Lehmann's bounds on two ¹E′ levels of He₃⁴⁺ beside a charge −1 (centred triangle, R = 1.25 bohr)

Two electrons move in the continuum around fixed point charges: He(1), He(2) and He(3) form an equilateral triangle, at a distance R from X at its centre, where R = 1.25. In atomic units Ĥ = h₁ + h₂ + 1/r₁₂, with h = −∇²/2 + 1/r_X − 2/r_He(1) − 2/r_He(2) − 2/r_He(3). Energies omit the Coulomb energy among the centres, −3·2/1.25 + 3·4/2.165 ≈ 0.743. The point group is D3h, with X at (0, 0, 0), He(1) at (1.25, 0, 0), He(2) at (−0.63, 1.08, 0) and He(3) at (−0.63, −1.08, 0). In the sector ¹E′ (transforming like x), the levels are E₀ ≤ E₁ ≤ …, with each multiplet counted once. Enclose the lowest few together.

Energy bounds are rounded outwards (lower ones and ρ down, upper ones up), and certified gaps are rounded up. The height above E₀ and its percentage come from the printed bounds.

The states of h below −0.63 are counted by the eigenvalues above 1 of its Birman–Schwinger kernel. Expanding that in 2024 Sturmians, with a bound on the rest, shows that eigenvalue number 29 is at most 0.956, so there are only 28: 6×a₁′ + 6×e′ + 3×a₂″ + 3×e″ + a₂′. Gaussian orbitals |i⟩ approximate those, and a₂″ + 2×a₁′ + a₂′ + 2×e′ + e″ more allow for correlation. Bounds on their residuals prove h ≥ Σ eᵢ|i⟩⟨i| − 0.63(1 − P), where P projects on all 38. These are the main ones used below, with their radius about the centre of |charge|, their mean inverse distance from each kind of centre (which shows where they sit) and their e:

orbital | √⟨r²⟩ | ⟨1/r_X⟩ | ⟨1/r_He(1)⟩ | e
1a₁′ | 1.43 | 0.85 | 0.95 | −3.2647
1e′ | 1.54 | 0.74 | 1.00 | −2.9283
2e′ | 2.34 | 0.51 | 0.52 | −1.4621
2a₁′ | 3.0 | 0.45 | 0.43 | −1.3637
3a₁′ | 2.3 | 0.58 | 0.53 | −1.2705
3e′ | 3.3 | 0.38 | 0.40 | −1.1565

Without repulsion a configuration has its bare energy, the sum of its e. A state with an electron outside P is only known to lie above −3.2647 − 0.63 = −3.8947, a ceiling on every bound from these orbitals. Bazley's projection restores part of the repulsion: by Cauchy–Schwarz, 1/r₁₂ is at least the operator that is (Q r₁₂ Q)⁻¹ on a set Q of configurations and 0 elsewhere, so that replacement lowers every level.

Alone in Q, a configuration is lifted by 1/⟨r₁₂⟩, which is less than its true ⟨1/r₁₂⟩, while the others stay at their bare energies. The lowest few are:

sector | configuration | bare | ⟨r₁₂⟩ | bare + 1/⟨r₁₂⟩ | ⟨1/r₁₂⟩
¹E′ | 1a₁′ 1e′ | −3.2647 − 2.9283 = −6.1930 | 1.477 | −5.52 | 0.992
¹E′ | (1e′)² | −2.9283 − 2.9283 = −5.8566 | 1.984 | −5.35 | 0.734
¹E′ | 1a₁′ 2e′ | −3.2647 − 1.4621 = −4.7268 | 2.501 | −4.33 | 0.531
¹E′ | 1a₁′ 3e′ | −3.2647 − 1.1565 = −4.4212 | 3.365 | −4.12 | 0.390
¹E′ | 1e′ 2e′ | −2.9283 − 1.4621 = −4.3904 | 2.584 | −4.00 | 0.513
¹E′ | 1e′ 2a₁′ | −2.9283 − 1.3637 = −4.2920 | 3.108 | −3.97 | 0.414
¹E′ | 1e′ 3a₁′ | −2.9283 − 1.2705 = −4.1988 | 2.531 | −3.80 | 0.524

That projection supplies a ρ ≤ Eₙ. Take the lowest n Ritz functions ψ of K correlated Gaussians, with upper bounds λ and residuals r = (Ĥ − λ)ψ. If their matrix of (Ĥ − x)(Ĥ − ρ) has k negative eigenvalues, then at least k levels lie between x and ρ, so Eₙ₋ₖ > x. That is Lehmann's bound. Even with half its kinetic energy, h is certified to stay above −6.2. So with T the electrons' kinetic energy and any s > 0, Ĥ + c ≥ (T + s)/2 for c = 12.4 + s/2. Dividing the product by Ĥ + c gives a weighted bound, in which (ρ + c)μ takes the place of ‖r‖² when x is near λ, for a certified μ ≥ 2⟨r|(T + s)⁻¹|r⟩. For comparison, "one by one" estimates the gap from applying that to single functions from the top down, each taking as its ρ the better of the result for the level above and Bazley's bound on it.

¹E′ has 8·8 (a₁′⊗e′) + 8·9/2 (e′⊗e′) + 8·2 (e′⊗a₂′) + 4·4 (a₂″⊗e″) + 4·5/2 (e″⊗e″) = 142 configurations. With Q made from the lowest orbitals:

orbitals | size of Q | E₀ ≥ | E₁ ≥ | E₂ ≥
3 | 2 | −5.5945 | −5.1118 | −4.7268
6 | 5 | −5.5916 | −5.1011 | −4.4212
8 | 9 | −5.5891 | −5.0900 | −4.4212
13 | 18 | −5.5822 | −5.0788 | −4.3140
19 | 37 | −5.5814 | −5.0716 | −4.3020
28 | 78 | −5.5788 | −5.0665 | −4.3013
31 | 93 | −5.5781 | −5.0554 | −4.2980
38 | 142 | −5.5660 | −5.0125 | −4.2875

Take n = 2, ρ = −4.288, s = 5 and c = 14.9. In brackets is each Ritz value's gap to its weighted lower bound, with both rounded outwards:

K | λ₀ | λ₁ | seconds
8 | −5.531 (0.461) | −4.880 (1.006) | 0.3
16 | −5.547 (0.119) | −4.921 (0.272) | 0.8
32 | −5.553 (0.029) | −4.930 (0.072) | 2.4
64 | −5.5554 (0.0050) | −4.931 (0.013) | 9.2
128 | −5.55564 (0.00059) | −4.9322 (0.0018) | 36
256 | −5.55566 (0.00012) | −4.93230 (0.00032) | 150

At K = 256, the certified gaps compare with the estimates from the matrix's diagonal alone:

level | ‖r‖²/(ρ − λ) | unweighted gap | μ(ρ + c)/(ρ − λ) | weighted gap | one by one
E₀ | 0.151/1.26766 ≈ 0.12 | 0.12 | 1.33×10⁻⁵·10.612/1.26766 ≈ 0.00011 | 0.00012 | 0.00021
E₁ | 0.151/0.64430 ≈ 0.23 | 0.24 | 1.83×10⁻⁵·10.612/0.64430 ≈ 0.00030 | 0.00032 | 0.00030

level | leading configurations (uncertified) | best enclosure | height above E₀
E₀ | 1a₁′ 1e′ 56%, (1e′)² 42% | [−5.55578, −5.55566] | —
E₁ | (1e′)² 53%, 1a₁′ 1e′ 39% | [−4.93262, −4.93230] | [0.62304, 0.62348] (±0.035%)